A particle in a polyomino of 18 squares

· · A · · ·
B C D E F G
H I J K L M
N O P Q · R

A to R are unit squares. Bound the lowest eigenvalue λ of the continuum −∇² in the lettered region, with ψ = 0 on its walls. How is the kinetic energy shared between the directions?

Bounds, including the ranges in percent, are rounded outwards (lower ones down, upper ones up). Gaps and those ranges come from the printed bounds.

Enlarging the region lowers λ, so the enclosing 6×4 box gives λ ≥ π²(1/36 + 1/16) ≥ 0.8910. Rounding it into a disc of the same area 18 also lowers it (Faber–Krahn), so λ ≥ 2.4048²π/18 ≥ 1.009. Along a wall-to-wall chord of length ℓ, the kinetic energy is at least π²/ℓ² per unit probability. Summed over the axis-parallel chords through a point, 1/ℓ² is 1/36 + 1/16 = 13/144 in D and J; 1/16 + 1/16 = 1/8 in P; 1/36 + 1/9 = 5/36 in B, C, E, G, H, I, K and M; 1/16 + 1/9 = 25/144 in N, O and Q; 1/36 + 1/4 = 5/18 in F and L; 1/16 + 1 = 17/16 in A; and no less in R. So λ ≥ 13π²/144 ≥ 0.8910.

The inscribed 4×3 rectangle BCDEHIJKNOPQ gives λ ≤ 25π²/144 ≤ 1.714. A better trial state mixes the normalized ground states of two rectangles, each extended by zero: u₁ on BCDEHIJKNOPQ (4×3, level 1.714) and u₂ on BCDEFGHIJKLM (6×2, level 2.742). Where they overlap, (∫uᵢuⱼ, ∫∇uᵢ·∇uⱼ) is (0.656, 0.900) for u₁u₂. These are rounded to the safe side, and ψ = 5u₁ + u₂ has ∫ψ² ≥ 32.56 and ∫|∇ψ|² ≤ 54.592, so λ ≤ 1.677.

Hersch's method gives each shared edge its own number p, and adds p∫ψ² over that edge to the energy on one side and −p∫ψ² on the other, which changes nothing in total. Each square then separates into intervals with these Robin coefficients at their ends (∞ at walls), and λ is at least the lowest square's level. The table gives each interval's two coefficients and its ground state, with rounded constants and coordinates measured within the square, and adds up the exact levels, each rounded down.

square | x ends: ground state | y ends: ground state | level ≥
A | (∞, ∞): sin(πx) | (−2.91, ∞): sinh(2.89(1−y)) | 9.869 − 8.365 = 1.504
B | (∞, −0.87): sin(0.616x) | (−0.6, ∞): sin(1.05(1−y)) | 0.380 + 1.108 = 1.488
C | (0.87, −0.4): sin(0.325x + 0.36) | (−0.49, ∞): sin(1.18(1−y)) | 0.105 + 1.382 = 1.487
D | (0.4, 0.54): cos(0.931x − 0.41) | (−0.45, 2.91): sin(0.787(1−y) + 0.26) | 0.867 + 0.619 = 1.486
E | (−0.54, 0.7): sinh(0.455(1−x) + 0.78) | (−0.36, ∞): sin(1.30(1−y)) | −0.208 + 1.692 = 1.484
F | (−0.7, 1.32): sinh(0.503(1−x) + 0.40) | (−0.34, ∞): sin(1.32(1−y)) | −0.253 + 1.738 = 1.485
G | (−1.32, ∞): sinh(1.01(1−x)) | (0.03, ∞): sin(1.59(1−y)) | −1.024 + 2.527 = 1.503
H | (∞, −0.87): sin(0.616x) | (0.63, 0.6): cos(1.06y − 0.54) | 0.380 + 1.113 = 1.493
I | (0.87, −0.15): cos(0.687x − 0.90) | (0.63, 0.49): cos(1.01y − 0.56) | 0.472 + 1.019 = 1.491
J | (0.15, 0.37): cos(0.699x − 0.21) | (0.65, 0.45): cos(1.00y − 0.58) | 0.488 + 0.999 = 1.487
K | (−0.37, 1.24): sin(0.563(1−x) + 0.43) | (1.03, 0.36): cos(1.08y − 0.76) | 0.317 + 1.170 = 1.487
L | (−1.24, 0.95): cosh(1.27(1−x) + 0.97) | (∞, 0.34): sin(1.76y) | −1.610 + 3.102 = 1.492
M | (−0.95, ∞): sin(0.385(1−x)) | (2.91, −0.03): sin(1.16y + 0.38) | 0.148 + 1.355 = 1.503
N | (∞, −0.84): sin(0.682x) | (∞, −0.63): sin(1.02y) | 0.464 + 1.031 = 1.495
O | (0.84, −0.15): cos(0.675x − 0.89) | (∞, −0.63): sin(1.02y) | 0.455 + 1.031 = 1.486
P | (0.15, 0.4): cos(0.716x − 0.21) | (∞, −0.65): sin(0.990y) | 0.512 + 0.979 = 1.491
Q | (−0.4, ∞): sin(1.26(1−x)) | (∞, −1.03): sinh(0.301y) | 1.598 − 0.091 = 1.507
R | (∞, ∞): sin(πx) | (∞, −2.91): sinh(2.89y) | 9.869 − 8.365 = 1.504

Hence λ ≥ 1.484, set by E. Subdividing tightens this. Each row below uses the optimal p on its grid for the lower bound, and Rayleigh–Ritz with piecewise biquadratic functions for the upper one. Graded parts grow as 1:3:5:… from both ends.

parts per side | numbers p | functions | lower | upper | gap/upper | time
1 | 25 | 51 | 1.489 | 1.553 | 4.1% | 9 ms
2 equal | 122 | 245 | 1.507 | 1.545 | 2.5% | 30 ms
4 equal | 532 | 1065 | 1.523 | 1.542 | 1.2% | 60 ms
8 equal | 2216 | 4433 | 1.5322 | 1.5401 | 0.51% | 0.2 s
8 graded | 2216 | 4433 | 1.5356 | 1.5395 | 0.25% | 0.2 s
16 graded | 9040 | 18081 | 1.5381 | 1.5393 | 0.078% | 1.3 s

The certificate's 1.484 closes 90% of the gap between Faber–Krahn's 1.009 and the upper bound 1.5393.

Let T be the ground state's kinetic energy along the x axis. Multiplying that term by t is the same as dividing lengths along the axis by √t, and the new level is at most 1.5393 + (t − 1)T.

t | lower | upper | hence
0.25 | 1.1179 | 1.1198 | T ≤ 0.562
0.64 | 1.3593 | 1.3611 | T ≤ 0.500
0.81 | 1.4462 | 1.4481 | T ≤ 0.490
1.21 | 1.6330 | 1.6351 | T ≥ 0.446
1.44 | 1.7331 | 1.7353 | T ≥ 0.440
4 | 2.6904 | 2.6940 | T ≥ 0.383

With 1.5381 ≤ λ ≤ 1.5393, T is 28% to 32% of λ along x (the best trial state has 30.4%).